Two qubits with XY exchange, and one mode with transverse coupling

With Pauli matrices X, Y, Z and an untruncated oscillator a, in units of a's quantum,
H = 0.5Z₁ + Z₂ − 0.5(X₁X₂ + Y₁Y₂) + a†a + 0.8X₂(a + a†).
Bound the ground energy E from below, by sums of squares and by constraints on the ground state's moments.

Bounds are rounded outwards (lower ones down, upper ones up). Gaps and percentages come from the printed numbers, unless stated otherwise.

H is real and commutes with Z₁Z₂(−1)^(a†a). A Ritz state with up to 10 quanta gives E ≤ −1.80972294, which is S ≈ 0.310 below the uncoupled level at −1.500. Dropping the square A†A with A = 0.8X₂ + a leaves −0.64 + 0.5Z₁ + Z₂ − 0.5(X₁X₂ + Y₁Y₂), so E ≥ −2.1400, a gap of 1.1 S.

Any other squares A†A may be dropped too, if what remains acts on the qubits alone. Letting A combine a, a† and qubit operators of the same symmetry gives −1.8442, closing 90% of that gap. Further terms in A, the best pair first, with the runners-up in brackets:
Z₁Z₂a and Z₁Z₂a†: −1.8161, 98% closed (in their place, the pair with Z₂a would reach about −1.8172 and that with X₁X₂a −1.8202).
X₁X₂a and X₁X₂a†: −1.8131, 99% closed (in their place, the pair with Y₁Y₂a would reach about −1.8131 and that with Z₁a −1.8156).
iY₁X₂a and iY₁X₂a†: −1.809822, 99.97% closed (in their place, the pair with Z₁a would reach about −1.809851 and that with Y₁Y₂a −1.812237).

Pruned and rounded, such a certificate is H = R + Σ Qᵢⱼvᵢ†vⱼ, with Q positive semidefinite and given by its lower triangle:
v = (X₂, iY₂, X₁Z₂, iY₁Z₂, iZ₁Y₂, a, a†, Z₁Z₂a, Z₁Z₂a†),
Q = [0.809; −0.439, 0.393; 0.168, −0.248, 0.226; −0.258, 0.238, −0.179, 0.173; 0.084, 0.009, −0.029, 0.005, 0.045; 0.62, −0.128, −0.072, −0.072, 0.153, 0.778; 0.146, −0.128, 0.072, −0.072, −0.01, 0.038, 0.049; −0.085, 0.049, 0.01, 0.019, 0.038, −0.022, −0.04, 0.155; 0.078, −0.049, 0.01, −0.019, −0.004, 0.04, 0.022, −0.038, 0.018].
Expanding reproduces H's terms with oscillators, for example:
X₂a: 0.62 + 0.146 + 0.038 − 0.004 = 0.8
a†a: 0.778 + 0.049 + 0.155 + 0.018 = 1
X₁a: 0.019 − 0.019 = 0
iY₁a: −0.01 + 0.01 = 0
iY₂a: 0.128 − 0.128 = 0
X₁Z₂a: −0.072 + 0.072 = 0
iY₁Z₂a: 0.072 − 0.072 = 0
Z₁X₂a: 0.049 − 0.049 = 0
iZ₁Y₂a: 0.085 + 0.078 − 0.153 − 0.01 = 0
a²: 0.038 − 0.038 = 0
What remains is R = −1.713 + 0.124Z₁ + 0.122Z₂ − 0.014X₁X₂ + 0.016Y₁Y₂ + 0.124Z₁Z₂, whose lowest eigenvalue gives E ≥ −1.84. This short version closes 91% of the first gap.

Allowing every A that is linear in the oscillator is the same as minimizing ⟨H⟩ over moments of degree 2 with all ⟨A†A⟩ ≥ 0, and gives −1.809746. An eigenstate also has ⟨[H, O]⟩ = 0, which that optimum violates. Of the most violated cases, these four gain most, with shares from unrounded bounds:
[H, iY₁X₂a†a] = 0.8i(Y₁a − Y₁a†) + Z₁a†a − Z₂a†a + X₁X₂a†a − 2Y₁Y₂a†a has the mean −0.023. Imposed alone, it closes 82% of what is left.
[H, Z₁X₂a] = −0.8Z₁ + iY₁a − Z₁X₂a + 2iZ₁Y₂a has the mean −0.011. Imposed alone, it closes 73% of what is left.
[H, iY₁a] = −0.8iY₁X₂ + X₁a − iY₁a + Z₁X₂a has the mean 0.014. Imposed alone, it closes 69% of what is left.
[H, X₁a] = −0.8X₁X₂ − X₁a + iY₁a + iZ₁Y₂a has the mean −0.0094. Imposed alone, it closes 66% of what is left.
A ground state has ⟨O†[H, O]⟩ ≥ 0 as well, since O cannot lower its energy. One case limits the fourth moment:
O = a²: ⟨1.6X₂a†²a + 2a†²a²⟩ ≤ 0.

In the table O runs over the products whose commutator fits the degree, and ⟨Oᵢ†[H, Oⱼ]⟩ is a positive matrix.
constraints | moments | lower bound | gap/S | time
degree 2: squares | 27 | −1.809746 | 7.4e-5 | 10 ms
and [H, O] | 27 | −1.80972298 | 1.3e-7 | 10 ms
and O†[H, O] | 27 | −1.80972296 | 6.5e-8 | 40 ms
degree 4: squares alone | 65 | −1.809746 | 7.4e-5 | 30 ms
and O†[H, O] for O = a² | 65 | −1.80972312 | 5.8e-7 | 20 ms
and [H, O] | 65 | −1.80972296 | 6.5e-8 | 30 ms
and O†[H, O] | 65 | −1.80972296* | 6.5e-8 | 0.1 s
*Proved, but the solver was too inaccurate to tell whether these constraints give more.
Squares of degree 4 alone gain nothing, as their quartic terms cannot cancel. The solver's residuals are bounded with the ground state's ‖aᵏψ‖ ≤ 0.8ᵏ, which follows from taking those powers for O. Maximizing ⟨H⟩ under the last row's constraints gives E ≤ −1.8097229 with no trial state.

With ⟨H⟩ held below the Ritz bound, the sixth row encloses these moments of the equal mixture of ground states:
moment | first row's optimum (uncertified) | proved
⟨Z₁⟩ | −0.920 | [−0.9167, −0.9166]
⟨Z₂⟩ | −0.744 | [−0.7440, −0.7439]
⟨X₁X₂⟩ | 0.236 | [0.2378, 0.2379]
⟨Y₁Y₂⟩ | 0.030 | [0.0325, 0.0326]
⟨X₂a⟩ | −0.467 | [−0.4648, −0.4647]
⟨a²⟩ | 0.373 | [0.3717, 0.3718]
⟨a†a⟩ | 0.274 | [0.2712, 0.2713]